Relaxation rate of a facilitated spin chain with additive rates

In equilibrium the sites of an infinite chain independently hold 0 or 1, with probabilities 1/4 and 3/4. Site i is redrawn at a rate equal to the number of the sets {i − 1, i + 2}, {i + 2, i + 3} and {i − 1, i + 1, i + 3} that hold only 1's. Bound the generator's gap Δ.

All bounds are rounded outwards (lower ones down, upper ones up). The percentage width comes from the printed bounds.

Minus the generator is H = Σhᵢ, where hᵢ = g(1 − average over site i), and the rate g depends on the context, which is written with a dot for that site. A site with 111 on its right is always mobile, so that string can spread to free any site, and only constants are invariant.

On 2 free sites (in parentheses) between fixed ones, the slowest blocks of H are
0(00,01)011 (and 4 more with this spectrum): [[3,−3], [−1,1]]/4, eigenvalues 0, 1
0(00,01,10,11)110 (and 1 more with this spectrum): [[3,0,−3,0], [0,3,0,−3], [−1,0,4,−3], [0,−1,−1,2]]/4, eigenvalues 0, 1/2, 1, 3/2
0(00,01,10,11)111: [[6,−3,−3,0], [−1,4,0,−3], [−1,0,10,−9], [0,−1,−3,4]]/4, characteristic polynomial x(x − 1)(2x² − 10x + 11), eigenvalues 0, 1, (5 − √3)/2, (5 + √3)/2
0(10,11)011: [[3,−3], [−1,1]]/2, eigenvalues 0, 2
1(00,01,10,11)011: [[3,−3,0,0], [−1,4,0,−3], [0,0,6,−6], [0,−1,−2,3]]/4, characteristic polynomial x(16x³ − 64x² + 75x − 24), eigenvalues 0, 0.523, 1.35, 2.13
1(00,01,10,11)110: [[6,0,−6,0], [0,9,0,−9], [−2,0,5,−3], [0,−3,−1,4]]/4, characteristic polynomial x(4x − 9)(4x² − 15x + 8), eigenvalues 0, (15 − √97)/8, 9/4, (15 + √97)/8
1(01,10,11)010: [[3,0,−3], [0,3,−3], [−1,−1,2]]/4, eigenvalues 0, 3/4, 5/4

On 3 free sites, the slowest blocks of H are
0(000,001,010,011,100,101,110,111)110: [[3,0,−3,0,0,0,0,0], [0,6,0,−3,0,−3,0,0], [−1,0,4,−3,0,0,0,0], [0,−1,−1,5,0,0,0,−3], [0,0,0,0,6,0,−6,0], [0,−1,0,0,0,10,0,−9], [0,0,0,0,−2,0,5,−3], [0,0,0,−1,0,−3,−1,5]]/4, eigenvalues 0, 0.356, 0.608, 1.05, 1.42, …
0(001,010,011,100,101,110,111)101: [[3,0,0,0,−3,0,0], [0,3,−3,0,0,0,0], [0,−1,4,0,0,0,−3], [0,0,0,3,0,−3,0], [−1,0,0,0,4,0,−3], [0,0,0,−1,0,4,−3], [0,0,−1,0,−1,−1,3]]/4, characteristic polynomial x(4x − 3)(4x − 7)(16x² − 28x + 9)², eigenvalues 0, (7 − √13)/8 (×2), 3/4, (7 + √13)/8 (×2), 7/4
1(000,001,010,011,100,101,110,111)011: [[3,−3,0,0,0,0,0,0], [−1,4,0,0,0,−3,0,0], [0,0,6,−6,0,0,0,0], [0,0,−2,5,0,0,0,−3], [0,0,0,0,3,−3,0,0], [0,−1,0,0,−1,5,0,−3], [0,0,0,0,0,0,6,−6], [0,0,0,−1,0,−1,−2,4]]/4, characteristic polynomial x(512x⁷ − 4608x⁶ + 16736x⁵ − 31536x⁴ + 33026x³ − 19098x² + 5625x − 648), eigenvalues 0, 0.324, 0.553, 0.686, 1.16, …

Upper bounds. A test function Σₓe^(ikx)uₓ gives Δ ≤ f/S, its Dirichlet form over its variance, per site. Below, [w] is 1 where the string w occurs and 0 elsewhere. For u = [000000] at k = 0, f sums probability × rate × |change|² over one direction of each move that contributes: 00000(1→0)011 27/262144 × 1/4 × 4; 00000(1→0)111 81/262144 × 1/4 × 1; 10000(1→0)011 81/262144 × 1/4 × 1. S is the Fourier sum of the covariances at all distances, and both come from unrounded values. The best few distinct bounds from each length of string, with k the best multiple of π/2 or π/3 for each u:
u | mean | covariance at distance 0, 1, … | k | S | f | Δ ≤
[0] | 1/4 | 3/16 | 0 | 3/16 | 297/1024 | 99/64
[00] | 1/16 | 15/256, 3/256 | 0 | 21/256 | 189/2048 | 9/8
[01] | 3/16 | 39/256, −9/256 | π | 57/256 | 621/2048 | 207/152
[000] | 1/64 | 63/4096, 15/4096, 3/4096 | 0 | 99/4096 | 135/8192 | 15/22
[100] | 3/64 | 183/4096, −9/4096, −9/4096 | π/2 | 201/4096 | 135/2048 | 90/67
[0000] | 1/256 | 255/65536, 63/65536, 15/65536, 3/65536 | 0 | 417/65536 | 135/32768 | 90/139
[00000] | 1/1024 | 0.000976, 0.000243, 0.0000601, 0.0000143, … | 0 | 1695/1048576 | 135/131072 | 72/113
[000000] | 1/4096 | 0.000244, 0.0000610, 0.0000152, 3.76×10⁻⁶, … | 0 | 6813/16777216 | 135/524288 | 480/757
Optimizing u on 2, 3, 7, 9 sites (2, 4, 64, 256 parameters, 0.3 s) gives Δ ≤ 1.07, 0.623, 0.382, 0.344 at k = 0.

Lower bounds. Let εₘ be the least nonzero level of m consecutive terms with the worst fixed boundary. Terms more than 3 apart commute, so their products are ≥ 0, and ‖h‖ ≤ 3. Squaring the block and adding its translates, as Knabe did, then gives Δ ≥ (mεₘ − 3² × 3)/(m − 3), which no length below makes positive. More flexibly, a semidefinite program makes Σᵢⱼhᵢhⱼ/(m − |i − j|) − γΣhᵢ/m + Y⊗1 − 1⊗Y ≥ 0 on the block, where Y acts on the excited states of m − 1 terms, within each class of strings that they connect. Over all translates Y cancels and only distant products are missing, so H² ≥ γH and Δ ≥ γ.
m | largest matrix | εₘ ≥ | that boundary | unknowns in Y | γ | seconds
4 | 16 | 0.2804 | 0…011 | 229 | 0.0629 | 0.2
5 | 32 | 0.2267 | 0…011 | 1067 | 0.176 | 0.8
6 | 64 | 0.2401 | 0…100 | 4500 | 0.233 | 19
7 | 128 | 0.2401 | 0…000 | – | not run | 0.1
8 | 256 | 0.2401 | 0…000 | – | not run | 0.4

What mattered at m = 5. Each version of that inequality is limited by a worst block state (uncertified), whose products at distance 0, 1, … add up to about the best γ, in units of its energy. With Y = 0 it has 63, 1, 13, 21, 2% of its energy on successive terms, whereas Y forces equal shares.
version | % of its energy in the leading contexts | products by distance | γ
Y = 0 | 0·111: 52, 1·111: 23, 0·011: 18, 1·011: 6, the rest: 1 | 1.511, 0.042, −0.696, −1.495, 0.008 | none
no products beyond distance 3 | 0·011: 37, 0·111: 19, 1·111: 19, 1·110: 8, the rest: 17 | 1.446, −0.085, −0.635, −0.616 | 0.109
full | 0·011: 39, 0·111: 20, 1·111: 18, 1·110: 8, the rest: 15 | 1.419, −0.046, −0.638, −0.588, 0.030 | 0.176

So 0.233 ≤ Δ ≤ 0.344, a width of 32% of the upper bound.